Heat-bath dynamics of sequences of 4 letters with forbidden neighbours

Each site of an infinite chain holds one of a, b, c, d. There may be no string bd, cc, cd, db or dc. All allowed configurations have equal weight. At rate 1 each site is redrawn given all the others. Bound the generator's gap Δ in equilibrium.

All bounds are rounded outwards (lower ones down, upper ones up). The percentage width comes from the printed bounds, as does the percentage after “at least”, which is rounded down.

Minus the generator is H = Σhᵢ, with projectors hᵢ = 1 − (conditional average over site i). In each context, with a dot for that site, the odds of a:b:c:d are
1:1:1:1 in a·a
1:1:1:0 in a·b b·a b·b
1:1:0:0 in a·c b·c c·a c·b c·c
1:0:0:1 in a·d d·a d·d
Elsewhere its value is forced.
The moves connect all fillings of 2 or more sites, so only constants are invariant.

Path coupling gives Δ ≥ κ if a one-site difference between two copies always heals faster, by κ, than it spreads. The same update rule extends to forbidden configurations, so the copies may pass through those. The difference heals at rate 1, and spreads at the total variation by which it shifts a neighbour's law. When the site beyond is a, b, c, d, that is:
difference | either side | worst total
a/b | 1/4, 0, 0, 1/2 | 1
a/c | 1/2, 1/3, 0, 1/2 | 1
a/d | 1/2, 2/3, 1/2, 0 | 4/3
b/c | 1/3, 1/3, 0, 0 | 2/3
b/d | 2/3, 2/3, 1/2, 1/2 | 4/3
c/d | 1/2, 1/2, 1/2, 1/2 | 1
So κ = 1 − 4/3 = −1/3, which fails.

On 2 free sites (in parentheses) between fixed ones, the slowest blocks of H are
a(11 fillings, from aa)a: characteristic polynomial x(x − 2)⁴(48x³ − 140x² + 126x − 33)(48x³ − 148x² + 142x − 43), eigenvalues 0, 0.460, 0.655, 0.888, 1.11, …
a(aa,ad,ba,ca,da,dd)d (and 1 more with this spectrum): [[5,−2,−1,−1,−1,0], [−2,4,0,0,0,−2], [−1,0,3,−1,−1,0], [−1,0,−1,3,−1,0], [−1,0,−1,−1,5,−2], [0,−2,0,0,−2,4]]/4, eigenvalues 0, 1/2, 1 (×2), 3/2, 2
b(aa,ad,ba,ca)d (and 1 more with this spectrum): [[7,−3,−2,−2], [−3,3,0,0], [−2,0,4,−2], [−2,0,−2,4]]/6, characteristic polynomial x(x − 1)(3x² − 6x + 2), eigenvalues 0, (3 − √3)/3, 1, (3 + √3)/3
c(aa,ad,ba)d (and 1 more with this spectrum): [[2,−1,−1], [−1,1,0], [−1,0,1]]/2, eigenvalues 0, 1/2, 3/2

A short certificate, checked exactly, is M = 0.5{h₁,h₂} + 0.5{h₂,h₃} + {h₁,h₃} + ΣᵢΣ_P aᵢ(P) Pᵢ ≥ 0, where h = ΣP, with one projector P for each context:
context | a₁, a₂, a₃ | 1 − Σa
a·a | 0.23, 0.35, 0.24 | 0.18
a·b | 0, 0.6, 0.22 | 0.18
a·c | 0.2, 0.45, 0.17 | 0.18
a·d | 0.05, 0.4, 0.37 | 0.18
b·a, c·b | 0.2, 0.6, 0.02 | 0.18
b·b | 0.2, 0.5, 0.12 | 0.18
b·c, c·c | 0.15, 0.55, 0.12 | 0.18
c·a | 0.15, 0.4, 0.27 | 0.18
d·a | 0.3, 0.45, 0.07 | 0.18
d·d | 0.1, 0.6, 0.12 | 0.18
The anticommutators have total weight 1 at each distance up to 2, as in H², and farther terms commute and have products ≥ 0. So the translates of M add up to at most H² − 0.18H, and Δ ≥ 0.18.

The transfer matrix on a, b, c, d is [[1,1,1,1], [1,1,1,0], [1,1,0,0], [1,0,0,1]]. From x⁴ − 3x³ − x² + 3x + 1 = 0 its top eigenvalue is 2.956, with eigenvector (1, 0.8271, 0.6180, 0.5112). Unrounded, these give P(aa) = 0.145, P(ab) = 0.120, P(ac) = 0.0898, P(ad) = 0.0743, P(ba) = 0.120, P(bb) = 0.0994, P(bc) = 0.0743, P(ca) = 0.0898, P(cb) = 0.0743, P(da) = 0.0743, P(dd) = 0.0380, which add up to 1 before rounding.

Upper bounds. A test function Σₓe^(ikx)uₓ gives Δ ≤ f/S, its Dirichlet form over its variance, per site. Below, [w] is 1 where the string w occurs and 0 elsewhere. For u = [d] at k = 0, f sums probability × rate × |change|² over one direction of each move that contributes: a(d→a)a 0.04916 × 1/4 × 1; a(d→a)d 0.02513 × 1/2 × 1; a(d→b)a 0.04916 × 1/4 × 1; a(d→c)a 0.04916 × 1/4 × 1; d(d→a) 0.03798 × 1/2 × 1. S is the Fourier sum of the covariances at all distances, and both come from unrounded values. The best few distinct bounds from each length of string, with k the best multiple of π/2 or π/3 for each u:
u | mean | covariance at distance 0, 1, … | k | S | f | Δ ≤
[d] | 0.112 | 0.0997, 0.0254, 0.0131 | 0 | 0.193 | 0.0684 | 0.355
[a] − [c] | 0.266 | 0.523, −0.105, 0.0422 | π | 0.839 | 0.425 | 0.507
[b] − [d] | 0.182 | 0.373, 0.104, 0.0520 | 0 | 0.752 | 0.271 | 0.361
[c] − [d] | 0.0518 | 0.274, 0.0353, 0.0295 | 0 | 0.435 | 0.207 | 0.476
[ad] | 0.0743 | 0.0688, −0.00552, 0.00298 | 0 | 0.0651 | 0.0433 | 0.666
[dd] | 0.0380 | 0.0365, 0.0114, 0.00290 | 0 | 0.0700 | 0.0508 | 0.726
Optimizing u on 2, 3, 4, 5 sites (7, 22, 64, 190 parameters, 0.2 s) gives Δ ≤ 0.276, 0.2612, 0.2603, 0.2602 at k = 0.

Lower bounds. Let εₘ be the least nonzero level of m consecutive terms with the worst fixed boundary. Terms more than 1 apart commute, so their products are ≥ 0, and ‖h‖ ≤ 1. Squaring the block and adding its translates, as Knabe did, then gives Δ ≥ (mεₘ − 1)/(m − 1). Gosset and Mozgunov's weights j(m + 1 − j) on the terms give (35/32)(ε₅ − 1/7) at m = 5. More flexibly, a semidefinite program makes Σᵢⱼhᵢhⱼ/(m − |i − j|) − γΣhᵢ/m + Y⊗1 − 1⊗Y ≥ 0 on the block, where Y acts on the excited states of m − 1 terms, within each class of strings that they connect. Over all translates Y cancels and only distant products are missing, so H² ≥ γH and Δ ≥ γ.
m | largest matrix | εₘ ≥ | that boundary | Knabe | Gosset–Mozgunov | unknowns in Y | γ | seconds
2 | 11 | 0.4226 | b…d | none | none | 23 | fails (≈ −0.080) | 0.05
3 | 33 | 0.3713 | a…a | 0.0569 | 0.0990 | 287 | 0.220 | 0.2
4 | 97 | 0.3306 | a…a | 0.107 | 0.155 | 2776 | 0.2524 | 6
5 | 287 | 0.3061 | d…d | 0.132 | 0.178 | – | not run | 0.2

What mattered at m = 3. Each version of that inequality is limited by a worst block state (uncertified), whose products at distance 0, 1, … add up to about the best γ, in units of its energy. With Y = 0 it has 24, 52, 24% of its energy on successive terms (averaged over degenerate states), whereas Y forces equal shares.
version | % of its energy in the leading contexts | products by distance | γ
Y = 0 | a·a: 46, a·d: 12, d·a: 12, d·d: 8, the rest: 22 | 1.0000, −0.9458, 0.0348 | 0.0890
no products beyond distance 1 | a·a: 57, d·d: 11, a·d: 11, d·a: 11, the rest: 10 | 1.0000, −0.9823 | 0.0176
full | a·a: 51, a·d: 11, d·a: 11, d·d: 6, the rest: 21 | 1.000, −0.815, 0.036 | 0.220

So 0.2524 ≤ Δ ≤ 0.2602, a width of 3.0% of the upper bound. The level ε₅ exceeds Δ by at least 17%.